Ground-space overlaps and the gap of a 4-state chain with a matrix-product ground state

On an infinite chain with the states |0⟩, |1⟩, |2⟩, |3⟩, Ω has amplitudes ⋯A(s₁)A(s₂)⋯, where
A(0) = [[1,2], [1,0]]
A(1) = [[1,0], [2,0]]
A(2) = [[1,−2], [1,−1]]
A(3) = [[2,−1], [−3,0]]
In H = Σhᵢ, each h projects 2 adjacent sites on the kernel of their density matrix in Ω. Bound the bulk gap Δ.

All bounds are rounded outwards (lower ones down, upper ones up). Percentages come from the printed bounds.

The entries of A(s₁)A(s₂) give the 2-site states that occur in Ω:
(1,1): 3|00⟩ + 5|01⟩ + 3|02⟩ − 4|03⟩ + |10⟩ + |11⟩ + |12⟩ + 2|13⟩ − |20⟩ − 3|21⟩ − |22⟩ + 8|23⟩ + |30⟩ + |32⟩ + 7|33⟩
(1,2): 2|00⟩ − 4|02⟩ − |03⟩ + 2|10⟩ − 2|12⟩ − |13⟩ + 2|20⟩ − |23⟩ + 4|30⟩ − 3|32⟩ − 2|33⟩
(2,1): |00⟩ + |01⟩ + |02⟩ + 2|03⟩ + 2|10⟩ + 2|11⟩ + 2|12⟩ + 4|13⟩ − |21⟩ + 5|23⟩ − 3|30⟩ − 3|31⟩ − 3|32⟩ − 6|33⟩
(2,2): 2|00⟩ − 2|02⟩ − |03⟩ + 4|10⟩ − 4|12⟩ − 2|13⟩ + 2|20⟩ − |22⟩ − |23⟩ − 6|30⟩ + 6|32⟩ + 3|33⟩
They span 4 of 16 dimensions. Products of length 1 span all 2×2 matrices and 2 sites have exactly 4 zero-energy states. So on any longer stretch those differ only by their end indices, and Ω is the infinite chain's only one.

Lower bounds. Let εₘ be the least nonzero level of m consecutive terms with open ends. Terms more than 1 apart commute, so their products are ≥ 0, and ‖h‖ ≤ 1. Squaring the block and adding its translates, as Knabe did, then gives Δ ≥ (mεₘ − 1)/(m − 1), which no length below makes positive. A semidefinite program also finds a γ for which H² − γH splits into positive m-term pieces and positive distant products, so Δ ≥ γ.
m | largest matrix | εₘ ≥ | unknowns in the program | γ | seconds
2 | 64 | 0.2771 | 78 | fails (≈ −0.18) | 0.06
3 | 256 | 0.2273 | 1830 | 0.0882 | 5
4 | 1024 | 0.1909 | – | not run | 1

The transfer map E(X) = ΣA(s)XA(s)ᵀ is [[7,−2,−2,9], [−2,−1,3,2], [−2,3,−1,2], [15,−1,−1,1]] on X₁₁,X₁₂,X₂₁,X₂₂. From (x + 4)(x − 16)(x² + 6x − 20) = 0 its top eigenvalue is λ = 16, with left eigenvector L = [[214,−39], [−39,118]] and right R = diag(1, 1). The next in modulus is −8.39, so the correlation length is 1.55.

Inner products of n-site ground states are entries of Eⁿ:
E²: [[192,−27,−27,64], [12,12,−4,−12], [12,−4,12,−12], [124,−33,−33,132]]
E³: [[2412,−502,−502,1684], [−112,−36,28,112], [−112,28,−36,112], [2980,−446,−446,1116]]
E⁴: [[44152,−7512,−7512,21384], [912,232,−24,−912], [912,−24,232,−912], [39384,−7968,−7968,26152]]
They fix δ = ‖G_XY G_YZ − G_XYZ‖, where G projects on the zero-energy states of adjacent stretches X, Y, Z. Following Fannes, Nachtergaele and Werner, cover the chain by blocks XY of m terms, s = |X| = |Z| sites apart. Each is at least εₘ(1 − G), and those projectors add up to an operator with gap at least 1 − 2δ. Averaging over the s placements gives Δ ≥ (s/m)εₘ(1 − 2δ):
2+1+2 sites: δ ≤ 0.7, no bound
2+2+2 sites: δ ≤ 0.298, Δ ≥ (2/3)·0.2273·0.404 ≥ 0.0612
3+2+3 sites: δ ≤ 0.303, Δ ≥ (3/4)·0.1909·0.394 ≥ 0.0564
Nachtergaele's martingale method instead sorts an excitation by the leftmost site Z at which it leaves the ground space. If YZ has n sites and m terms, X is infinite and δ√n < 1, then Δ ≥ εₘ(1 − δ√n)²/m:
∞+2+1 sites: δ ≤ 0.298, δ√3 ≤ 0.517, Δ ≥ 0.2771·0.483²/2 ≥ 0.0323
∞+3+1 sites: δ ≤ 0.165, δ√4 ≤ 0.33, Δ ≥ 0.2273·0.67²/3 ≥ 0.0340
∞+4+1 sites: δ ≤ 0.0848, δ√5 ≤ 0.19, Δ ≥ 0.1909·0.81²/4 ≥ 0.0313

One site has density matrix [[1110,333,−524,−315], [333,530,333,−319], [−524,333,1072,502], [−315,−319,502,2600]]/5312. A single mode Σₓe^(ikx)(Oₓ − ⟨O⟩)Ω is orthogonal to Ω, so Δ is at most its energy f/S, where f and S are the Fourier sums over all x of ⟨O₀†HOₓ⟩ and of the connected Cₓ = ⟨O₀†Oₓ⟩. Cₓ and S come from unrounded values. The 9 best distinct bounds from the |s⟩⟨t|, with k the best multiple of π/2 or π/3 for each O:
O | ⟨O⟩ | C₀, C₁, C₂ | f | k | S | Δ ≤
|0⟩⟨0| | 0.209 | 0.165, −0.0104, 0.00730 | 0.219 − 0.00827 cos k | π | 0.216 | 1.06
|0⟩⟨2| | −0.0986 | 0.192, −0.0370, 0.0150 | 0.23593 − 0.010483 cos k | π | 0.32675 | 0.755
|0⟩⟨3| | −0.0593 | 0.486, −0.0310, −0.000372 | 0.646 + 0.0266 cos k | π | 0.536 | 1.16
|2⟩⟨0| | −0.0986 | 0.199, −0.0370, 0.0150 | 0.2754 − 0.02676 cos k | π | 0.3339 | 0.905
|2⟩⟨2| | 67/332 | 0.161, −0.0368, 0.00964 | 0.208 − 0.0357 cos k | π | 745/2656 | 0.869
|3⟩⟨0| | −0.0593 | 0.205, −0.0310, −0.000372 | 0.249 − 0.0248 cos k | π | 0.255 | 1.08
|3⟩⟨1| | −0.0601 | 0.0962, −0.0175, 0.00915 | 0.08013 + 0.01525 cos k | π | 0.1667 | 0.390
|3⟩⟨2| | 0.0945 | 0.193, −0.000295, 0.0118 | 0.2412 + 0.04675 cos k | π | 0.2457 | 0.792
|3⟩⟨3| | 325/664 | 0.250, 0.000407, 0.0244 | 0.2306 + 0.03649 cos k | π | 0.3381 | 0.575
Optimizing a plane wave of one tensor that replaces the A's on 1, 2, 3, 4 sites (12, 48, 192, 768 parameters, 5 s) gives Δ ≤ 0.130, 0.117, 0.117, 0.117 at k = π.

So 0.0882 ≤ Δ ≤ 0.117, a width of 25% of the upper bound. Overlapping blocks reach 52% of the upper bound, and the martingale method 29%.